Quantum Max Cut on a graph with 10 vertices and 16 edges

On 10 qubits, hᵢⱼ = (1 − SWAPᵢⱼ)/2 projects on a singlet. Bound the top eigenvalue λ of Σ hᵢⱼ over the 16 edges 1–2, 1–6, 1–10, 2–3, 2–9, 3–4, 3–9, 4–5, 4–8, 5–6, 5–7, 6–7, 7–8, 7–10, 8–9, 9–10.

Bounds are rounded outwards (lower ones down, upper ones up). Percentages come from the printed bounds, and the share of λ that the matching achieves is rounded down.

Any state's score bounds λ from below. A maximum cut, {1,4,7,9} | {2,3,5,6,8,10}, misses 2–3, 5–6, and scores 14/2 as a product state. Singlets on the matching 1–10, 2–3, 4–5, 6–7, 8–9 leave 1/4 on the other edges, and score 5 + 11/4 = 7.75.

From above, a star of d edges has Σh ≤ (d+1)/2, so the positive parts of 2⟨h⟩ − 1 form a fractional matching. Its dual, yᵢ + yⱼ ≥ 1 with y = 1/2 on every vertex, gives λ ≤ (16 + 5)/2 = 10.5.

Squares of Hermitian operators are nonnegative, and expand by h² = h and {hᵢⱼ, hᵢₖ} = (hᵢⱼ + hᵢₖ − hⱼₖ)/2. Images are under the 4 symmetries generated by (1 4)(2 3)(5 6)(8 10) and (1 4)(2 5)(3 6)(7 9)(8 10).
  (2 − (h₁,₂ + h₁,₆ + h₁,₁₀))² = 4 − 2(h₁,₂ + h₁,₆ + h₁,₁₀) − 0.5(h₂,₆ + h₂,₁₀ + h₆,₁₀), weight 6, 2 images
  (5 − 3(h₁,₂ + h₁,₆) − h₁,₁₀)² = 25 − 15(h₁,₂ + h₁,₆) − 6h₁,₁₀ − 4.5h₂,₆ − 1.5(h₂,₁₀ + h₆,₁₀), weight 16, 2 images
  (7 − 2h₁,₁₀ − 4(h₇,₁₀ + h₉,₁₀))² = 49 − 16h₁,₁₀ − 28(h₇,₁₀ + h₉,₁₀) − 4(h₁,₇ + h₁,₉) − 8h₇,₉, weight 9, 2 images
  (3 − 2(h₂,₃ + h₂,₉ + h₃,₉))² = 9 − 6(h₂,₃ + h₂,₉ + h₃,₉), weight 42, 2 images
The weighted sum is ≥ 0, with constant 2×6×4 + 2×16×25 + 2×9×49 + 2×42×9 = 2486. Dropping non-edges, each coefficient of −h should reach 252:
  1–2, 1–6, 3–4, 4–5: 6×2 + 16×15 = 252
  1–10, 4–8: 6×2 + 16×6 + 9×16 = 252
  2–3, 5–6: 42×6 = 252
  2–9, 3–9, 5–7, 6–7: 42×6 = 252
  7–8, 7–10, 8–9, 9–10: 9×28 = 252
So λ ≤ 2486/252 < 9.8651.

Diagonalization certifies 9.24630 ≤ λ ≤ 9.24631. Measured from the lower end, the stars are 14% off and these squares 6.7%. At level k of a hierarchy, a semidefinite program finds the best sum of squares of degree-k polynomials in Paulis or swaps:
  Pauli level 1 (16 moments): λ ≤ 13.4062, 45% off
  swap level 1 (194 moments): λ ≤ 9.4381, 2.1% off
  Pauli level 2 (194 moments, 0.2 s): λ ≤ 9.3064, 0.65% off
  swap level 1 plus products of two edges (767 moments, 1 s): λ ≤ 9.24631, <0.001% off

Uncertified ⟨h⟩ at swap level 1 (in brackets, the top eigenstate), for one edge of each symmetry class: 0.68 (0.68) on 1–2, 0.55 (0.52) on 1–10, 0.62 (0.63) on 2–3, 0.41 (0.37) on 2–9, 0.68 (0.69) on 7–8.

Total spin 5 scores 0. For each lower total spin S, the top eigenvalue, and its bound from swap level 1 with ⟨hS²⟩ = S(S+1)⟨h⟩ imposed:
  S = 4, irrep [9,1], dimension 10 − 1 = 9: x/2 ≈ 3.107, where x³ − 12x² + 44x − 50 = 0; bound 3.113
  S = 3, irrep [8,2], dimension 45 − 10 = 35: 5.610; bound 5.835
  S = 2, irrep [7,3], dimension 120 − 45 = 75: 7.575; bound 7.834
  S = 1, irrep [6,4], dimension 210 − 120 = 90: 8.943; bound 9.100
  S = 0, irrep [5,5], dimension 252 − 210 = 42: 9.246; bound 9.402
Only S = 0 has a bound reaching λ.

By the printed squares alone, the matching achieves 7.75/9.8651 ≥ 78.5% of λ.